The dipole moment μ_z of H₂NC from density matrices under an energy cap

H₂NC is planar (yz), with N–C in that order along the twofold axis z. It has N–H = 1.03 Å, N–C = 1.29 Å and ∠HNC = 123°. Ĥ is the Coulomb Hamiltonian of 7 electrons (8 more are frozen) in 8 orbitals: 1b₂² 1b₁² 5a₁² 2b₂¹ of Hartree–Fock (ROHF) in cc-pVDZ, and the 4 virtual combinations closest to the STO-3G space. Its rounded integrals define a finite-basis problem, not the continuum one. Energies are in mEh, with totals counted from E(ROHF) = −93.386 Eh. The spin-averaged Fock levels are 1b₂ −714 (58% on N), 1b₁ −499 (81% on N), 5a₁ −450 (90% on C), 2b₂ −73 (94% on C), 2b₁ 278 (81% on C), 6a₁ 496 (59% on H), 3b₂ 617 (54% on H) and 7a₁ 865 (57% on C). Percentages are uncertified weights of orbitals on sets of like atoms and, below, of vectors in excitations i → a of the ROHF determinant (only the largest are listed).

ψ is the lowest of 602 ²B₂ states (in C₂v), and A is the dipole moment μ_z, Σqz over all charges q, about the centre of nuclear charge (in D). Operators are projected on these states. Enclose ⟨A⟩ in ψ by semidefinite programs over the 337 elements of the spin-averaged one- and two-electron density matrices, given the electron number N, the spin S and an upper bound U on the energy. Only the mean of S² is imposed, which is weaker than working in the state of largest S_z. Bounds are rounded outwards. Widths are taken from the printed bounds; other table entries, intermediate steps and diagnostics use unrounded values.

The one-electron matrix of A has the rounded eigenvalues −6.1, −4.16, −4.06, −0.8, 1.95, 2.13, 4.67, 5.18, and the frozen electrons add 1.88. Filling the unrounded ones from either end with 4 up spins and 3 down spins gives A₋ = −27.6 ≤ A ≤ A₊ = 27.8. Shell by shell, ROHF gives 1.881 (frozen electrons) + 2×3.046 (1b₂) + 2×1.090 (1b₁) − 2×5.170 (5a₁) − 3.457 (2b₂) ≈ −3.64. Every state has ⟨O†O⟩ ≥ 0 for O ~ aa (D), a†a† (Q) and a†a (G), and ⟨O†O + OO†⟩ ≥ 0 for aaa (T1) and a†aa (T2). For O ~ a†a that keep its spin and spatial symmetry, the eigenstate ψ also obeys 7 Brillouin equations ⟨[Ĥ, O]⟩ = 0 (B) and, being the lowest, stability, ⟨[O†, [Ĥ, O]]⟩ ≥ 0 (St). So ⟨A⟩ lies between the extremes of A over all density matrices that pass these tests and have ⟨Ĥ⟩ ≤ U; no gap is needed. With U = −49.01, from full CI, verified dual solutions give these intervals, whose widths are in units of 0.144, the distance from ROHF's −3.643 to the uncertified true −3.787:
conditions | largest block | seconds | energy ≥ | ⟨A⟩ | width
D and occupations ≤ 2 | 15 | 0.21 | −2155 | [−17.5, 11.6] | 200
DQ | 15 | 0.23 | −652 | [−10.4, 6.3] | 120
DQG | 22 | 0.54 | −67 | [−5.4, −2.0] | 24
DQG + B | 22 | 0.57 | −67 | [−4.4, −3.0] | 9.7
DQG + T1 + T2 | 144 | 11 | −52.3 | [−4.5, −3.0] | 10
DQG + T1 + T2 + B | 144 | 7.2 | −52.3 | [−4.03, −3.50] | 3.7

B removes 59% of the DQG width. It cannot raise the energy bound, since the relaxed set is closed under orbital rotations. T1 and T2 take the distance from that bound to U from 17.99 to 3.29, for which a square-root law predicts a width of 3.4×√(3.29/17.99) ≈ 1.5; it is 1.5. Keeping occupations between 0 and 2, DQG + B gives [−4.7, −2.7] without D, [−4.7, −2.7] without Q and [−8.6, 4.8] without G.

On states of this N and S, with the squares O†O sorted by O's spin, the DQG certificates read, with rounded multipliers, A + 5.4 ⪰ 0.0472(U − Ĥ) + squares, whose mean in ψ includes 64% from singlet G, 14% from triplet G and 11% from singlet D; and −2.0 − A ⪰ 0.0477(U − Ĥ) + squares, whose mean in ψ includes 58% from singlet G, 17% from triplet G and 10% from singlet D. DQG's extreme one-electron density matrices (uncertified) differ most in:
element | of A | at the minimum | in ψ | at the maximum
1b₁–2b₁ | 2.32 | −0.214 | −0.076 | 0.035
5a₁–6a₁ | 1.16 | −0.025 | 0.017 | 0.111
1b₂–3b₂ | 1.25 | −0.067 | −0.0004 | 0.066
2b₂–3b₂ | 1.9 | −0.0003 | 0.029 | 0.108
The minimum has |⟨[Ĥ, O]⟩| = 220 for the rotation of 1b₁ into 2b₁, and a violated doublet T2 condition, led by a†(2b₂) a(2b₂) a(2b₁). The maximum has |⟨[Ĥ, O]⟩| = 180 for the rotation of 1b₁ into 2b₁, and a violated doublet T2 condition, led by a†(2b₂) a(5a₁) a(2b₁).

Looser caps give these intervals, beside the extremes over genuine states under the same cap:
cap U | all ²B₂ states (uncertified) | DQG | DQG + B | DQG + B + St
none | – | [−27.6, A₊] | [−25.3, 26.4] | [−13.1, 12.8]
0 (ROHF) | [−6.5, −1.1] | [−6.9, −0.4] | [−5.2, −2.1] | [−5.2, −2.1]
−47.0 (CISD) | [−4.3, −3.2] | [−5.5, −1.9] | [−4.5, −2.9] | [−4.5, −2.9]
−49.01 (full CI) | [−3.813, −3.760] | [−5.4, −2.0] | [−4.4, −3.0] | [−4.4, −3.0]

Under the ROHF cap, DQG + B gives a narrower interval than perfect knowledge of which density matrices belong to states would. With no cap, B and St leave 47% of DQG's interval, and B alone 93%. Every interval contains the ROHF value, −3.643, so the direction of the correlation shift is not decided. ⟨A⟩ is negative, as DQG is the first to prove.